Ground-state bootstrap of coupled anharmonic modes

On the whole of ℝ⁴, with ħ = 1, H = 0.5p_x² + 0.25p_y² + 0.5p_z² + 0.5p_w² + V and
  V = −(x² + y² + z² + w²) + 0.25(x⁴ + y⁴ + z⁴ + w⁴) + 0.5[(x − w)⁴ + (x − y)⁴ + (x − z)⁴] + x².
Bound the ground energy E₀ on both sides.

Bounds, including derived ones, are rounded outwards (lower ones down, upper ones up). Widths, growth factors and percentages come from the printed numbers.

Expanded, V = 1.75x⁴ − 2x³y − 2x³z − 2x³w + 3x²y² + 3x²z² + 3x²w² − 2xy³ − 2xz³ − 2xw³ + 0.75y⁴ + 0.75z⁴ + 0.75w⁴ − y² − z² − w². The ground state is invariant under (x, y, z, w) → (−x, −y, −z, −w) and (z, w) → (w, z). The partial derivatives of V are
  V_x = 7x³ − 6x²y − 6x²z − 6x²w + 6xy² + 6xz² + 6xw² − 2y³ − 2z³ − 2w³
  V_y = −2x³ + 6x²y − 6xy² + 3y³ − 2y
  V_z = −2x³ + 6x²z − 6xz² + 3z³ − 2z
  V_w = −2x³ + 6x²w − 6xw² + 3w³ − 2w
Stationarity, ⟨[H, O]⟩ = 0, gives
  O = xp_x: ⟨p_x²⟩ = 7⟨x⁴⟩ − 6⟨x³y⟩ − 6⟨x³z⟩ − 6⟨x³w⟩ + 6⟨x²y²⟩ + 6⟨x²z²⟩ + 6⟨x²w²⟩ − 2⟨xy³⟩ − 2⟨xz³⟩ − 2⟨xw³⟩
  O = yp_y: ⟨p_y²⟩ = −4⟨x³y⟩ + 12⟨x²y²⟩ − 12⟨xy³⟩ + 6⟨y⁴⟩ − 4⟨y²⟩
  O = zp_z: ⟨p_z²⟩ = −2⟨x³z⟩ + 6⟨x²z²⟩ − 6⟨xz³⟩ + 3⟨z⁴⟩ − 2⟨z²⟩
  O = 0.5xp_y − yp_x: −⟨x⁴⟩ − 4⟨x³y⟩ + 3⟨x²y²⟩ + 6⟨x²yz⟩ + 6⟨x²yw⟩ − 4.5⟨xy³⟩ − 6⟨xyz²⟩ − 6⟨xyw²⟩ + 2⟨y⁴⟩ + 2⟨yz³⟩ + 2⟨yw³⟩ − ⟨xy⟩ = 0
  O = xp_z − zp_x: −2⟨x⁴⟩ − ⟨x³z⟩ + 6⟨x²yz⟩ + 6⟨x²zw⟩ − 6⟨xy²z⟩ − 3⟨xz³⟩ − 6⟨xzw²⟩ + 2⟨y³z⟩ + 2⟨z⁴⟩ + 2⟨zw³⟩ − 2⟨xz⟩ = 0
  O = xp_w − wp_x: −2⟨x⁴⟩ − ⟨x³w⟩ + 6⟨x²yw⟩ + 6⟨x²zw⟩ − 6⟨xy²w⟩ − 6⟨xz²w⟩ − 3⟨xw³⟩ + 2⟨y³w⟩ + 2⟨z³w⟩ + 2⟨w⁴⟩ − 2⟨xw⟩ = 0
So E₀ = ⟨ε⟩, with ε = 5.25x⁴ − 6x³y − 6x³z − 6x³w + 9x²y² + 9x²z² + 9x²w² − 6xy³ − 6xz³ − 6xw³ + 2.25y⁴ + 2.25z⁴ + 2.25w⁴ − 2y² − 2z² − 2w².

Every state has ⟨O†O⟩ ≥ 0, and the ground state also has ⟨O†[H, O]⟩ ≥ 0, as O cannot lower its energy. For O = ∂_x + W, with a polynomial W, these are ⟨P⟩ ≥ 0 and ⟨N⟩ ≥ 0, where
  P = xV_x + W² − W_x, N = ½V_xx − 2WV_x + 0.5W_x² + 0.25W_y² + 0.5W_z² + 0.5W_w², and likewise in the other variables, with their own ⟨p²⟩ from above as the first term of P.

From below:
  O = ∂_x + 2.3x − 0.6y − 0.5z − 0.5w: P₁ = 7x⁴ − 6x³y − 6x³z − 6x³w + 6x²y² + 6x²z² + 6x²w² − 2xy³ − 2xz³ − 2xw³ + 5.29x² − 2.76xy − 2.3xz − 2.3xw + 0.36y² + 0.6yz + 0.6yw + 0.25z² + 0.5zw + 0.25w² − 2.3
  O = ∂_y − 0.6x + 1.1y − 0.3z − 0.3w: P₂ = −4x³y + 12x²y² − 12xy³ + 6y⁴ + 0.36x² − 1.32xy + 0.36xz + 0.36xw − 2.79y² − 0.66yz − 0.66yw + 0.09z² + 0.18zw + 0.09w² − 1.1
  O = ∂_z − 0.5x − 0.3y + z − 0.2w: P₃ = −2x³z + 6x²z² − 6xz³ + 3z⁴ + 0.25x² + 0.3xy − xz + 0.2xw + 0.09y² − 0.6yz + 0.12yw − z² − 0.4zw + 0.04w² − 1
  O = ∂_w − 0.5x − 0.3y − 0.2z + w: P₄ = −2x³w + 6x²w² − 6xw³ + 3w⁴ + 0.25x² + 0.3xy + 0.2xz − xw + 0.09y² + 0.12yz − 0.6yw + 0.04z² − 0.4zw − w² − 1
  ε − 0.5P₁ − 0.25P₂ − 0.5P₃ − 0.5P₄ = 1.75x⁴ − 2x³y − 2x³z − 2x³w + 3x²y² + 3x²z² + 3x²w² − 2xy³ − 2xz³ − 2xw³ + 0.75y⁴ + 0.75z⁴ + 0.75w⁴ − 2.985x² + 1.41xy + 1.46xz + 1.46xw − 1.5725y² + 0.105yz + 0.105yw − 1.6675z² + 0.105zw − 1.6675w² + 2.425
This is −0.6 plus a sum of squares, whose exact Gram matrix has size 11.
Hence E₀ ≥ −0.6.

From above:
  O = ∂_x + 4.3x − 0.3y − 0.2z − 0.2w: N₅ = −60.2x⁴ + 55.8x³y + 54.4x³z + 54.4x³w − 55.2x²y² − 6x²yz − 6x²yw − 54x²z² − 4.8x²zw − 54x²w² + 20.8xy³ + 2.4xy²z + 2.4xy²w + 3.6xyz² + 3.6xyw² + 19.6xz³ + 2.4xz²w + 2.4xzw² + 19.6xw³ − 1.2y⁴ − 0.8y³z − 0.8y³w − 1.2yz³ − 1.2yw³ − 0.8z⁴ − 0.8z³w − 0.8zw³ − 0.8w⁴ + 10.5x² − 6xy − 6xz − 6xw + 3y² + 3z² + 3w² + 9.3075
  O = ∂_y − 0.3x + 3.2y: N₆ = −1.2x⁴ + 16.4x³y − 42x²y² + 40.2xy³ − 19.2y⁴ + 3x² − 7.2xy + 17.3y² + 1.605
  O = ∂_z − 0.2x + 2.5z − 0.1w: N₇ = −0.8x⁴ + 12.4x³z − 0.4x³w − 32.4x²z² + 1.2x²zw + 31.2xz³ − 1.2xz²w − 15z⁴ + 0.6z³w + 3x² − 6.8xz + 14.5z² − 0.4zw + 2.15
  O = ∂_w − 0.2x − 0.1z + 2.5w: N₈ = −0.8x⁴ − 0.4x³z + 12.4x³w + 1.2x²zw − 32.4x²w² − 1.2xzw² + 31.2xw³ + 0.6zw³ − 15w⁴ + 3x² − 6.8xw − 0.4zw + 14.5w² + 2.15
  −ε − 0.1N₅ − 0.14N₆ − 0.18N₇ − 0.18N₈ = 1.226x⁴ − 1.876x³y − 1.6x³z − 1.6x³w + 2.4x²y² + 0.6x²yz + 0.6x²yw + 2.232x²z² + 0.048x²zw + 2.232x²w² − 1.708xy³ − 0.24xy²z − 0.24xy²w − 0.36xyz² − 0.36xyw² − 1.576xz³ − 0.024xz²w − 0.024xzw² − 1.576xw³ + 0.558y⁴ + 0.08y³z + 0.08y³w + 0.12yz³ + 0.12yw³ + 0.53z⁴ − 0.028z³w − 0.028zw³ + 0.53w⁴ − 2.55x² + 1.608xy + 1.824xz + 1.824xw − 0.722y² − 0.91z² + 0.144zw − 0.91w² − 1.92945
This is −3.4 plus a sum of squares, whose exact Gram matrix has size 11.
Hence E₀ ≤ 3.4.

Give weight 1 to x, y, z and w and weight 2 to each momentum. Both conditions, for all O up to a total weight, and stationarity, for products of two such O, form a semidefinite program in the moments. Its least and greatest ⟨H⟩ bound E₀, and its duals are checked exactly. The width between the bounds is relative to the zero-point energy, E₀ − min V ≈ 3.88.

constraints | free moments | lower | upper | width | seconds
⟨V⟩ with position moments only | 29 | −2.7537 | none | — | 0.05
weight 2, without ⟨O†[H, O]⟩ ≥ 0 | 26 | −0.46 | none | — | 0.07
weight 2 (19 operators) | 26 | −0.46 | 2.65 | 0.80 | 0.1
weight 3 (55 operators) | 88 | 1.048 | 1.57 | 0.13 | 1
weight 4 (140 operators) | 228 | 1.1168 | 1.213 | 0.025 | 25

Trial states give E₀ ≤ 1.35 (Hartree product) and E₀ ≤ 1.1226 (26 oscillator states a variable). The bootstrap's upper bound passes the first at weight 4.

With constraints left out at weight 3, each bound's distance from the opposite end of the best interval, [1.1168, 1.1226], grows by the factor in brackets:

restriction | lower | upper
no O above weight 2 mixes variables | 0.54 (×7.8) | 2.08 (×2.1)
no O above weight 2 mixes three variables | 1.046 (×1.0) | 1.58 (×1.0)
⟨O†O⟩ only without momenta | −1.41 (×34) | 2.27 (×2.5)
⟨O†[H, O]⟩ ≥ 0 only to weight 2, stationarity kept | −0.46 (×21) | 2.65 (×3.4)

The same constraints bound other means. The further columns are uncertified.

mean of | certified at weight 3 | a loose optimum at weight 2, without ⟨O†[H, O]⟩ ≥ 0 | Hartree product state
x² | [0.38, 0.86] | 0.7952 | 0.85
y² | [0.52, 1.29] | 1.50 | 1.26
z² | [0.59, 1.22] | 1.53 | 1.21
xy | [0.25, 0.89] | 0.86 | 0.86
zw | [0.21, 0.95] | 1.12 | 0.94
yw | [0.22, 1.01] | 1.14 | 1.01
x⁴ | [0.42, 1.32] | 1.588 | 1.22
p_x² | [1.33, 1.51] | 1.16 | 1.59

The loose optimum has ⟨x⁴⟩/⟨x²⟩² = 2.51, while the true ratio is in [0.5, 9.2]. The covariance of x and y is in [0.25, 0.89], so they are correlated. A Gaussian with variances 0.16, 0.18, 0.25 and 0.25, centred at (−0.85, −1, −0.97, −0.97), gives E₀ ≤ 1.413, above the best upper bound by 7.5% of the zero-point energy.